# Finding the square that refutes an approximate density matrix: 8 electrons in 6 orbitals of aminoacetonitrile

Aminoacetonitrile (C₂H₄N₂, SMILES NCC#N, with its heavy atoms numbered from the left). Bond lengths in Å: N1–C2 1.46; C2–H8 1.10. We keep 8 electrons in 6 localized RHF/cc-pVDZ orbitals, and freeze the other 22. Filled in the mean field: 1 = σ(C2–H8), 2 = sp(N4), 3 = sp(N1), 4 = σ(N1–C2). Empty: 5 = σ*(N1–C2), 6 = σ*(C2–H8). Only the repulsion integrals that round to at least 20 millihartree in size are kept, and the mean field of the others is included in h.

H = Σ h_pq E_pq + ½ Σ (pq|rs) (E_pq E_rs − δ_qr E_ps), where E_pq = a†_p↑ a_q↑ + a†_p↓ a_q↓. It is defined by these rounded integrals, in millihartree, with h_pq = h_qp and (pq|rs) = (qp|rs) = (rs|pq). Any others are zero.
h11 = −3080, h22 = −2301, h33 = −3018, h44 = −3717, h55 = −2730, h66 = −2209, h12 = −4, h13 = −26, h14 = −98, h15 = 106, h16 = −249, h23 = 3, h24 = −3, h34 = −133, h35 = −65, h36 = 21, h45 = −106, h46 = −47, h56 = −10
(11|11) = 697, (11|22) = 163, (11|33) = 271, (11|44) = 401, (11|55) = 428, (11|66) = 634, (22|22) = 764, (22|33) = 136, (22|44) = 162, (22|55) = 163, (22|66) = 162, (33|33) = 708, (33|44) = 519, (33|55) = 507, (33|66) = 270, (44|44) = 744, (44|55) = 671, (44|66) = 406, (55|55) = 662, (55|66) = 434, (66|66) = 630
(15|15) = 22, (16|16) = 153, (34|34) = 37, (35|35) = 30, (45|45) = 168, (56|56) = 23
(11|45) = −90, (11|46) = 23, (33|15) = −22, (33|16) = 33, (33|34) = 38, (33|36) = −21, (33|45) = 135, (44|15) = −31, (44|16) = 91, (44|35) = 32, (44|45) = 41, (55|15) = −23, (55|16) = 104, (55|35) = 26, (55|45) = 20, (66|45) = −94
(16|45) = −40, (34|35) = 26

Proved bounds are rounded outwards. Means, estimates and other approximate numbers below are rounded one at a time, so a list of them can miss its exact total in the last digit, and one that shows as zero may just be small.

Several common approximations to the lowest energy E of 8 electrons aren't the energy of any state, so they can fall below E. When one does, its one- and two-electron density matrices must give a negative mean to some operator that is really nonnegative. The aim is to find a simple one, a square |A|² = A†A, since the same squares are what a rigorous lower bound would need.

## A trial state

H is small enough to diagonalize numerically, so we use the ground state and its energy to choose a short trial state, allowing up to six configurations and 20 determinants in all. For an upper bound, mix these configurations, where |↑22↑↓↓⟩ means a†_1↑ a†_2↑ a†_2↓ a†_3↑ a†_3↓ a†_4↑ a†_5↓ a†_6↓ acting on the vacuum, and so on:
φ1 = |222200⟩
φ2 = |222020⟩
φ3 = |022202⟩
φ4 = |↑22↑↓↓⟩ − |↑22↓↑↓⟩ − |↓22↑↓↑⟩ + |↓22↓↑↑⟩
φ5 = |220220⟩
φ6 = |022220⟩
The determinant |222200⟩ has the energy −2·3080 − 2·2301 − 2·3018 − 2·3717 + 697 + 764 + 708 + 744 + 4·163 + 4·271 + 4·401 + 4·136 + 4·162 + 4·519 − 2·37 = −14785. By the Slater–Condon rules, the lower triangle of ⟨φi|H + 14785|φj⟩ is
φ1: 0
φ2: 168, 1926
φ3: 153, 0, 1687
φ4: −160, −160, −160, 8266
φ5: 30, 37, 0, 0, 1568
φ6: 22, 0, 23, 0, 0, 2293
Take ψ = 200 φ1 − 17 φ2 − 17 φ3 + 3 φ4 − 3 φ5 − 2 φ6. Then ⟨ψ|H + 14785|ψ⟩ = −1248587 and ⟨ψ|ψ⟩ = 40627, so E ≤ −14785 − 1248587/40627 ≤ −14815.7.

## Three approximations

For each excited configuration φk, let v be its matrix element with φ1, d its diagonal element in the matrix above, and s = ⟨φk|φk⟩. Second-order (Epstein–Nesbet) perturbation theory gives it the amplitude −v/d and lowers the energy by v²/d. Treating the excitations as independent solves each 2 × 2 problem with φ1 exactly, which lowers the energy by √((d/2s)² + v²/s) − d/2s. The coupled electron pair approximation CEPA(0) keeps the couplings between the excitations, and solves Σ_l K_kl t_l = −v_k, with K the excited configurations' block of the matrix above. Each excitation then lowers the energy by −v t. We confine all three methods to these configurations, which we picked from the single and double excitations of φ1 in the ground state.

| configuration | v | d | s | second order | independent | CEPA(0) t | −v t |
| --- | --- | --- | --- | --- | --- | --- | --- |
| φ2 | 168 | 1926 | 1 | 14.65 | 14.54 | −0.0856 | 14.38 |
| φ3 | 153 | 1687 | 1 | 13.88 | 13.76 | −0.0891 | 13.63 |
| φ4 | −160 | 8266 | 4 | 3.10 | 3.09 | 0.016 | 2.56 |
| φ5 | 30 | 1568 | 1 | 0.57 | 0.57 | −0.017 | 0.51 |
| φ6 | 22 | 2293 | 1 | 0.21 | 0.21 | −0.0087 | 0.19 |

The energies are about −14817.4 from second-order perturbation theory, −14817.2 from independent excitations and −14816.3 from CEPA(0). Diagonalizing gives E ≈ −14816.4 (computed, not proved), so two of them are too low. Consider second-order perturbation theory.

## Its density matrices

For u = φ1 + t φk, and E₁ the energy of φ1, ⟨u|H − E₁|u⟩ is 2tv + t²d, which is −v²/d at t = −v/d. So the method's energy is Σ w ⟨u|H|u⟩ for these unnormalized vectors u and weights w, with the amplitudes rounded:
u1 = φ1 − 0.087 φ2, with w = 1
u2 = φ1 − 0.091 φ3, with w = 1
u3 = φ1 + 0.019 φ4, with w = 1
u4 = φ1 − 0.019 φ5, with w = 1
u5 = φ1 − 0.01 φ6, with w = 1
u6 = φ1, with w = −4.017755
The last weight makes Σ w ⟨u|u⟩ = 1. With these rounded amplitudes, taking the means of all one- and two-electron operators by the same rule gives the energy −14817.4 and the occupations (1.982, 2.000, 1.999, 1.983, 0.018, 0.018), after rounding. Only φ1 has a negative weight. So a square can be negative only if it is smaller on the other vectors, taken together, than on φ1, for their lengths.

## The search

Let P_pp = a_p↓ a_p↑ and P_pq = a_q↓ a_p↑ + a_p↓ a_q↑ remove singlet pairs, let R_pq = (√2 a_q↑ a_p↑, a_q↓ a_p↑ + a_q↑ a_p↓, √2 a_q↓ a_p↓) remove a triplet pair, and let S_pq = ½ a_p† σ a_q, with σ the Pauli matrices. Write P12 for P_pq with p = 1 and q = 2, and so on, and sum a vector's square over its components. Squares of the P and R make up the D condition, those of their adjoints the Q condition, and those of the E and S the G condition. In each of the six types P, R, P†, R†, E and S, start from an operator A that annihilates φ1, and an operator B that takes φ1, or another configuration, to the same place as A takes an excited configuration. The mean of |A + cB|² is least at c = −⟨A†B⟩/⟨B†B⟩, where it is ⟨A†A⟩ − ⟨A†B⟩²/⟨B†B⟩. To find such pairs, compute these means for every A that annihilates φ1 and every B of its type that doesn't, apart from the E_pp and S_pp.

Of the 20 pairs with |⟨A†B⟩| > 0.02 and ⟨B†B⟩ > 0.1, the table has the eight with the largest ⟨A†B⟩²/⟨B†B⟩, taking at most two of each type.

| A | B | ⟨A†A⟩ | ⟨A†B⟩ | ⟨B†B⟩ | least mean |
| --- | --- | --- | --- | --- | --- |
| P55 | P44 | 0.0080 | −0.0870 | 0.9910 | 0.0004 |
| P66 | P11 | 0.0083 | −0.0910 | 0.9902 | −0.0001 |
| P11† | P66† | 0.0084 | −0.0910 | 0.9903 | 0.0000 |
| P44† | P55† | 0.00757 | −0.08700 | 0.99053 | −0.0001 |
| E16 | E61 | 0.01945 | −0.18200 | 1.98324 | 0.0027 |
| E45 | E54 | 0.01803 | −0.17400 | 1.98394 | 0.0028 |
| S16 | S61 | 0.0124 | 0.1365 | 1.4853 | −0.0001 |
| S45 | S54 | 0.0114 | 0.1305 | 1.4858 | −0.0001 |

An operator can take part in several excitations, and then it needs a partner for each. So in each type, take up to ten operators from the leading pairs, and try every set of two to four of them that has an A and a B and is connected by means above 0.02 in size. The best set is the one whose matrix of means ⟨X†Y⟩ has the lowest eigenvalue, after a penalty for each extra operator. Of the 25 sets tried, here is the best in each type, unless it has only two operators, with the lower triangle of its matrix of means.

For moving an electron:
E16: 0.0195
E45: 0.0000, 0.0180
E54: 0.0760, −0.1740, 1.9839
E61: −0.1820, 0.0760, 0.0000, 1.9832
Before rounding, its lowest eigenvalue is about −0.0136.

## A negative square

Among the best sets of each type, the most negative eigenvalue is about −0.0136, and comes from moving an electron. Rounding its eigenvector gives the square
|E16 − E45 − 0.13 E54 + 0.13 E61|²
Its matrix elements ⟨u|·|u⟩ in u1, u2, u3, u4, u5 and u6 are about 0.037754, 0.037122, 0.033954, 0.067612, 0.067600 and 0.067600. With their weights these add up to about −0.02756, and exact arithmetic confirms that the sum is negative. In ψ, which is a real state, the same square has the mean 0.00177.

## Result

So it is proved that no state, pure or mixed, has these density matrices: they break the G condition. The lowest eigenvalues of the whole D, Q and G matrices, in these operators, are about −0.0010, −0.0020 and −0.0136. Imposing all three conditions and minimizing gives a lower bound of about −14816.8 (computed, not proved), which rules out the approximate energy too, by 0.6.

# The same method for 8 electrons in 6 orbitals of aminoacetonitrile with its N1–C2 bond stretched to 2.30 Å

Aminoacetonitrile (C₂H₄N₂, SMILES NCC#N, with its heavy atoms numbered from the left), with its N1–C2 bond stretched from 1.46 to 2.30 Å. Bond lengths in Å: C2–H8 1.10. We keep 8 electrons in 6 localized RHF/cc-pVDZ orbitals, and freeze the other 22. Filled in the mean field: 1 = σ(C2–H8), 2 = sp(N4), 3 = sp(N1), 4 = σ(N1–C2). Empty: 5 = σ*(N1–C2), 6 = σ*(C2–H8). Only the repulsion integrals that round to at least 20 millihartree in size are kept, and the mean field of the others is included in h.

H = Σ h_pq E_pq + ½ Σ (pq|rs) (E_pq E_rs − δ_qr E_ps), where E_pq = a†_p↑ a_q↑ + a†_p↓ a_q↓. It is defined by these rounded integrals, in millihartree, with h_pq = h_qp and (pq|rs) = (qp|rs) = (rs|pq). Any others are zero.
h11 = −2826, h22 = −2253, h33 = −2755, h44 = −2674, h55 = −2541, h66 = −1922, h12 = −5, h13 = −10, h14 = −57, h15 = 40, h16 = −121, h23 = 1, h24 = −3, h34 = −92, h35 = −47, h45 = −17, h46 = −50, h56 = 34
(11|11) = 700, (11|22) = 163, (11|33) = 203, (11|44) = 329, (11|55) = 367, (11|66) = 635, (22|22) = 765, (22|33) = 116, (22|44) = 155, (22|55) = 156, (22|66) = 161, (33|33) = 756, (33|44) = 420, (33|55) = 448, (33|66) = 198, (44|44) = 464, (44|55) = 474, (44|66) = 323, (55|55) = 517, (55|66) = 361, (66|66) = 631
(15|15) = 21, (16|16) = 152, (34|34) = 29, (35|35) = 35, (45|45) = 174
(11|45) = −124, (11|46) = 25, (22|45) = −24, (33|45) = 172, (44|14) = 20, (44|15) = −20, (44|16) = 60, (44|34) = 23, (44|35) = 24, (55|16) = 79, (55|35) = 22, (66|45) = −122, (66|46) = 21
(16|45) = −43, (34|35) = 31

Several common approximations to the lowest energy E of 8 electrons aren't the energy of any state, so they can fall below E.

## A trial state

H is small enough to diagonalize numerically, so we use the ground state and its energy to choose a short trial state, allowing up to six configurations and 20 determinants in all. For an upper bound, mix these configurations, where |22↑↓20⟩ means a†_1↑ a†_1↓ a†_2↑ a†_2↓ a†_3↑ a†_4↓ a†_5↑ a†_5↓ acting on the vacuum, and so on:
φ1 = |222200⟩
φ2 = |222020⟩
φ3 = |022202⟩
φ4 = |22↑↓20⟩ − |22↓↑20⟩
φ5 = |↑22↑↓↓⟩ − |↑22↓↑↓⟩ − |↓22↑↓↑⟩ + |↓22↓↑↑⟩
φ6 = |220220⟩
The determinant |222200⟩ has the energy −2·2826 − 2·2253 − 2·2755 − 2·2674 + 700 + 765 + 756 + 464 + 4·163 + 4·203 + 4·329 + 4·116 + 4·155 + 4·420 − 2·29 = −12845. By the Slater–Condon rules, the lower triangle of ⟨φi|H + 12845|φj⟩ is
φ1: 0
φ2: 174, 533
φ3: 152, 0, 1687
φ4: 0, −184, 0, 1100
φ5: −172, −172, −172, 0, 5598
φ6: 35, 29, 0, −138, 0, 889
Take ψ = 100 φ1 − 30 φ2 − 8 φ3 − 5 φ4 + 2 φ5 − 3 φ6. Then ⟨ψ|H + 12845|ψ⟩ = −759415 and ⟨ψ|ψ⟩ = 11039, so E ≤ −12845 − 759415/11039 ≤ −12913.7.

## Three approximations

| configuration | v | d | s | second order | independent | CEPA(0) t | −v t |
| --- | --- | --- | --- | --- | --- | --- | --- |
| φ2 | 174 | 533 | 1 | 56.80 | 51.77 | −0.340 | 59.16 |
| φ3 | 152 | 1687 | 1 | 13.70 | 13.59 | −0.0883 | 13.42 |
| φ4 | 0 | 1100 | 2 | 0.00 | 0.00 | −0.062 | 0.00 |
| φ5 | −172 | 5598 | 4 | 5.28 | 5.26 | 0.01757 | 3.02 |
| φ6 | 35 | 889 | 1 | 1.38 | 1.38 | −0.0378 | 1.32 |

The energies are about −12922.2 from second-order perturbation theory, −12917.0 from independent excitations and −12921.9 from CEPA(0). Diagonalizing gives E ≈ −12917.7 (computed, not proved), so two of them are too low. Consider second-order perturbation theory.

## Its density matrices

For u = φ1 + t φk, and E₁ the energy of φ1, ⟨u|H − E₁|u⟩ is 2tv + t²d, which is −v²/d at t = −v/d. So the method's energy is Σ w ⟨u|H|u⟩ for these unnormalized vectors u and weights w, with the amplitudes rounded:
u1 = φ1 − 0.326 φ2, with w = 1
u2 = φ1 − 0.09 φ3, with w = 1
u3 = φ1 + 0.031 φ5, with w = 1
u4 = φ1 − 0.039 φ6, with w = 1
u5 = φ1, with w = −3.119741
With these rounded amplitudes, taking the means of all one- and two-electron operators by the same rule gives the energy −12922.2 and the occupations (1.980, 2.000, 1.997, 1.784, 0.219, 0.020), after rounding. Only φ1 has a negative weight. So a square can be negative only if it is smaller on the other vectors, taken together, than on φ1, for their lengths.

## The search

Of the 22 pairs with |⟨A†B⟩| > 0.02 and ⟨B†B⟩ > 0.1, the table has the eight with the largest ⟨A†B⟩²/⟨B†B⟩, taking at most two of each type.

| A | B | ⟨A†A⟩ | ⟨A†B⟩ | ⟨B†B⟩ | least mean |
| --- | --- | --- | --- | --- | --- |
| P55 | P44 | 0.1078 | −0.3260 | 0.8899 | −0.0116 |
| P66 | P11 | 0.0081 | −0.0900 | 0.9881 | −0.0001 |
| P11† | P66† | 0.0081 | −0.0900 | 0.9881 | −0.0001 |
| P44† | P55† | 0.10628 | −0.32600 | 0.88836 | −0.0134 |
| E16 | E61 | 0.0239 | −0.1800 | 1.9838 | 0.0076 |
| E45 | E54 | 0.2202 | −0.6520 | 1.7844 | −0.0180 |
| S16 | S61 | 0.01215 | 0.13500 | 1.48208 | −0.0001 |
| S45 | S54 | 0.15941 | 0.48900 | 1.33254 | −0.0200 |

Of the 29 sets tried, here is the best in each type, unless it has only two operators, with the lower triangle of its matrix of means.

For adding a singlet pair:
P33†: 0.0015
P44†: 0.0000, 0.1063
P55†: −0.0390, −0.3260, 0.8884
Before rounding, its lowest eigenvalue is about −0.0204.

For moving an electron:
E16: 0.0239
E45: 0.0000, 0.2202
E54: 0.1240, −0.6520, 1.7844
E61: −0.1800, 0.1240, 0.0000, 1.9838
Before rounding, its lowest eigenvalue is about −0.0640.

## A negative square

Among the best sets of each type, the most negative eigenvalue is about −0.0640, and comes from moving an electron. Rounding its eigenvector gives the square
|−0.86 E16 + E45 + 0.41 E54 − 0.14 E61|²
Its matrix elements ⟨u|·|u⟩ in u1, u2, u3, u4 and u5 are about 0.05748, 0.34676, 0.26805, 0.37546 and 0.37540. With their weights these add up to about −0.12340, and exact arithmetic confirms that the sum is negative. In ψ, which is a real state, the same square has the mean 0.02571.

## Result

So it is proved that no state, pure or mixed, has these density matrices: they break the G condition. The lowest eigenvalues of the whole D, Q and G matrices, in these operators, are about −0.0116, −0.0204 and −0.0640. Imposing all three conditions and minimizing gives a lower bound of about −12918.6 (computed, not proved), which rules out the approximate energy too, by 3.6.

# The same method for 8 electrons in 6 orbitals of aminoacetonitrile with its N1–C2 bond stretched to 3.25 Å

Aminoacetonitrile (C₂H₄N₂, SMILES NCC#N, with its heavy atoms numbered from the left), with its N1–C2 bond stretched from 1.46 to 3.25 Å. Bond lengths in Å: C2–H8 1.10. We keep 8 electrons in 6 localized RHF/cc-pVDZ orbitals, and freeze the other 22. Filled in the mean field: 1 = σ(C2–H8), 2 = sp(N4), 3 = sp(N1), 4 = σ(N1–C2). Empty: 5 = σ*(N1–C2), 6 = σ*(C2–H8). Only the repulsion integrals that round to at least 20 millihartree in size are kept, and the mean field of the others is included in h.

H = Σ h_pq E_pq + ½ Σ (pq|rs) (E_pq E_rs − δ_qr E_ps), where E_pq = a†_p↑ a_q↑ + a†_p↓ a_q↓. It is defined by these rounded integrals, in millihartree, with h_pq = h_qp and (pq|rs) = (qp|rs) = (rs|pq). Any others are zero.
h11 = −2678, h22 = −2206, h33 = −2584, h44 = −2298, h55 = −2349, h66 = −1779, h12 = −5, h13 = −3, h14 = −19, h16 = −109, h24 = −2, h34 = −28, h45 = −3, h46 = −54, h56 = 39
(11|11) = 697, (11|22) = 163, (11|33) = 157, (11|44) = 310, (11|55) = 308, (11|66) = 633, (22|22) = 764, (22|33) = 102, (22|44) = 150, (22|55) = 150, (22|66) = 161, (33|33) = 772, (33|44) = 358, (33|55) = 432, (33|66) = 154, (44|44) = 372, (44|55) = 392, (44|66) = 303, (55|55) = 439, (55|66) = 302, (66|66) = 630
(16|16) = 151, (34|34) = 30, (35|35) = 44, (45|45) = 192
(11|45) = −145, (11|46) = 27, (22|45) = −35, (33|45) = 200, (44|16) = 55, (55|16) = 61, (55|45) = 35, (66|45) = −142, (66|46) = 22
(16|45) = −45, (34|35) = 35

Several common approximations to the lowest energy E of 8 electrons aren't the energy of any state, so they can fall below E.

## A trial state

H is small enough to diagonalize numerically, so we use the ground state and its energy to choose a short trial state, allowing up to six configurations and 20 determinants in all. For an upper bound, mix these configurations, where |222↑↓0⟩ means a†_1↑ a†_1↓ a†_2↑ a†_2↓ a†_3↑ a†_3↓ a†_4↑ a†_5↓ acting on the vacuum, and so on:
φ1 = |222200⟩
φ2 = |222020⟩
φ3 = |022202⟩
φ4 = |222↑↓0⟩ − |222↓↑0⟩
φ5 = |2220↑↓⟩ − |2220↓↑⟩
φ6 = |22↑↓20⟩ − |22↓↑20⟩
The determinant |222200⟩ has the energy −2·2678 − 2·2206 − 2·2584 − 2·2298 + 697 + 764 + 772 + 372 + 4·163 + 4·157 + 4·310 + 4·102 + 4·150 + 4·358 − 2·30 = −12027. By the Slater–Condon rules, the lower triangle of ⟨φi|H + 12027|φj⟩ is
φ1: 0
φ2: 192, 225
φ3: 151, 0, 1683
φ4: 4, 74, 0, 582
φ5: 0, 78, 0, 0, 1334
φ6: 0, −56, 0, 0, 0, 602
Take ψ = 100 φ1 − 57 φ2 − 8 φ3 + 5 φ4 + 3 φ5 − 4 φ6. Then ⟨ψ|H + 12027|ψ⟩ = −1645867 and ⟨ψ|ψ⟩ = 13413, so E ≤ −12027 − 1645867/13413 ≤ −12149.7.

## Three approximations

| configuration | v | d | s | second order | independent | CEPA(0) t | −v t |
| --- | --- | --- | --- | --- | --- | --- | --- |
| φ2 | 192 | 225 | 1 | 163.84 | 110.03 | −0.93038 | 178.63 |
| φ3 | 151 | 1683 | 1 | 13.55 | 13.44 | −0.08972 | 13.55 |
| φ4 | 4 | 582 | 2 | 0.03 | 0.03 | 0.1114 | −0.45 |
| φ5 | 0 | 1334 | 2 | 0.00 | 0.00 | 0.054 | 0.00 |
| φ6 | 0 | 602 | 2 | 0.00 | 0.00 | −0.087 | 0.00 |

The energies are about −12204.4 from second-order perturbation theory, −12150.5 from independent excitations and −12218.7 from CEPA(0). Diagonalizing gives E ≈ −12155.7 (computed, not proved), so two of them are too low. Consider second-order perturbation theory.

## Its density matrices

For u = φ1 + t φk, and E₁ the energy of φ1, ⟨u|H − E₁|u⟩ is 2tv + t²d, which is −v²/d at t = −v/d. So the method's energy is Σ w ⟨u|H|u⟩ for these unnormalized vectors u and weights w, with the amplitudes rounded:
u1 = φ1 − 0.853 φ2, with w = 1
u2 = φ1 − 0.09 φ3, with w = 1
u3 = φ1 − 0.007 φ4, with w = 1
u4 = φ1, with w = −2.735807
With these rounded amplitudes, taking the means of all one- and two-electron operators by the same rule gives the energy −12204.4 and the occupations (1.984, 2.000, 2.000, 0.545, 1.455, 0.016), after rounding. Only φ1 has a negative weight. So a square can be negative only if it is smaller on the other vectors, taken together, than on φ1, for their lengths.

## The search

Of the twelve pairs with |⟨A†B⟩| > 0.02 and ⟨B†B⟩ > 0.1, the table has the eight with the largest ⟨A†B⟩²/⟨B†B⟩, taking at most two of each type.

| A | B | ⟨A†A⟩ | ⟨A†B⟩ | ⟨B†B⟩ | least mean |
| --- | --- | --- | --- | --- | --- |
| P55 | P44 | 0.7276 | −0.8530 | 0.2723 | −1.9445 |
| P66 | P11 | 0.0081 | −0.0900 | 0.9919 | −0.0001 |
| P11† | P66† | 0.0081 | −0.0900 | 0.9919 | −0.0001 |
| P44† | P55† | 0.7276 | −0.8530 | 0.2723 | −1.9445 |
| E16 | E61 | 0.0162 | −0.1800 | 1.9838 | −0.0001 |
| E45 | E54 | 1.45541 | −1.70600 | 0.54478 | −3.8870 |
| S16 | S61 | 0.0121 | 0.1350 | 1.4878 | −0.0001 |
| S45 | S54 | 1.09141 | 1.27950 | 0.40844 | −2.9168 |

Of the twelve sets tried, the best in each type has only two operators.

## A negative square

Among the best sets of each type, the most negative eigenvalue is about −0.7656, and comes from moving an electron. Rounding its eigenvector gives the square
|0.77 E45 + E54|²
Its matrix elements ⟨u|·|u⟩ in u1, u2, u3 and u4 are about 0.23556, 2.01620, 2.00031 and 2.00000. With their weights these add up to about −1.21954, and exact arithmetic confirms that the sum is negative. In ψ, which is a real state, the same square has the mean 0.49307.

## Result

So it is proved that no state, pure or mixed, has these density matrices: they break the G condition. The lowest eigenvalues of the whole D, Q and G matrices, in these operators, are about −0.3832, −0.3832 and −0.7662. Imposing all three conditions and minimizing gives a lower bound of about −12156.1 (computed, not proved), which rules out the approximate energy too, by 48.3.